Quantum Max Cut on a gyroelongated hexagonal bipyramid

On 14 qubits, hᵢⱼ = (1 − SWAPᵢⱼ)/2 projects on a singlet. Bound the top eigenvalue λ of Σ hᵢⱼ over the 36 edges 1–2, 1–6, 1–7, 1–8, 1–13, 2–3, 2–8, 2–9, 2–13, 3–4, 3–9, 3–10, 3–13, 4–5, 4–10, 4–11, 4–13, 5–6, 5–11, 5–12, 5–13, 6–7, 6–12, 6–13, 7–8, 7–12, 7–14, 8–9, 8–14, 9–10, 9–14, 10–11, 10–14, 11–12, 11–14, 12–14.

Bounds are rounded outwards (lower ones down, upper ones up). Percentages come from the printed bounds, and the share of λ that the matching achieves is rounded down.

Any state's score bounds λ from below. A maximum cut, {1,3,5,8,10,12,13,14} | {2,4,6,7,9,11}, misses 1–8, 1–13, 2–9, 3–10, 3–13, 4–11, 5–12, 5–13, 6–7, 8–14, 10–14, 12–14, and scores 24/2 as a product state. Singlets on the matching 1–13, 2–9, 3–10, 4–11, 5–12, 6–7, 8–14 leave 1/4 on the other edges, and score 7 + 29/4 = 14.25.

From above, a star of d edges has Σh ≤ (d+1)/2, so the positive parts of 2⟨h⟩ − 1 form a fractional matching. Its dual, yᵢ + yⱼ ≥ 1 with y = 1/2 on every vertex, gives λ ≤ (36 + 7)/2 = 21.5.

Squares of Hermitian operators are nonnegative, and expand by h² = h and {hᵢⱼ, hᵢₖ} = (hᵢⱼ + hᵢₖ − hⱼₖ)/2. Images are under the 24 symmetries generated by (1 2)(3 6)(4 5)(7 9)(10 12), (1 6 5 4 3 2)(7 12 11 10 9 8) and (1 7 6 12 5 11 4 10 3 9 2 8)(13 14).
  (3 − 2(h₁,₂ + h₁,₈ + h₂,₈))² = 9 − 6(h₁,₂ + h₁,₈ + h₂,₈), weight 1, 12 images
  (3 − 2(h₁,₂ + h₁,₁₃ + h₂,₁₃))² = 9 − 6(h₁,₂ + h₁,₁₃ + h₂,₁₃), weight 1, 12 images
The weighted sum is ≥ 0, with constant 12×9 + 12×9 = 216. Each coefficient of −h should reach 12:
  12 edges like 1–2: 2×6 = 12
  12 edges like 1–7: 2×6 = 12
  12 edges like 1–13: 2×6 = 12
So λ ≤ 216/12 = 18.

Diagonalization certifies 16.1074 ≤ λ ≤ 16.1075. Measured from the lower end, the stars are 33% off and these squares 12%. At level k of a hierarchy, a semidefinite program finds the best sum of squares of degree-k polynomials in Paulis or swaps:
  Pauli level 1 (9 moments): λ ≤ 20.2501, 26% off
  swap level 1 (168 moments, 0.1 s): λ ≤ 16.6447, 3.3% off
  Pauli level 2 (168 moments, 0.2 s): λ ≤ 16.5647, 2.8% off

Uncertified ⟨h⟩ at swap level 1 (in brackets, the top eigenstate), for one edge of each symmetry class: 0.48 (0.56) on 1–2, 0.46 (0.37) on 1–7, 0.44 (0.41) on 1–13.

Total spin 7 scores 0. For each lower total spin S, the top eigenvalue, and its bound from swap level 1 with ⟨hS²⟩ = S(S+1)⟨h⟩ imposed:
  S = 6, irrep [13,1], dimension 14 − 1 = 13: 4; bound 4.205
  S = 5, irrep [12,2], dimension 91 − 14 = 77: 7.598; bound 7.914
  S = 4, irrep [11,3], dimension 364 − 91 = 273: 10.352; bound 10.836
  S = 3, irrep [10,4], dimension 1001 − 364 = 637: 12.718; bound 13.161
  S = 2, irrep [9,5], dimension 2002 − 1001 = 1001: 14.139; bound 14.904
  S = 1, irrep [8,6], dimension 3003 − 2002 = 1001: 15.515; bound 16.065
  S = 0, irrep [7,7], dimension 3432 − 3003 = 429: 16.107; bound 16.645
Only S = 0 has a bound reaching λ.

By the printed squares alone, the matching achieves 14.25/18 ≥ 79.1% of λ.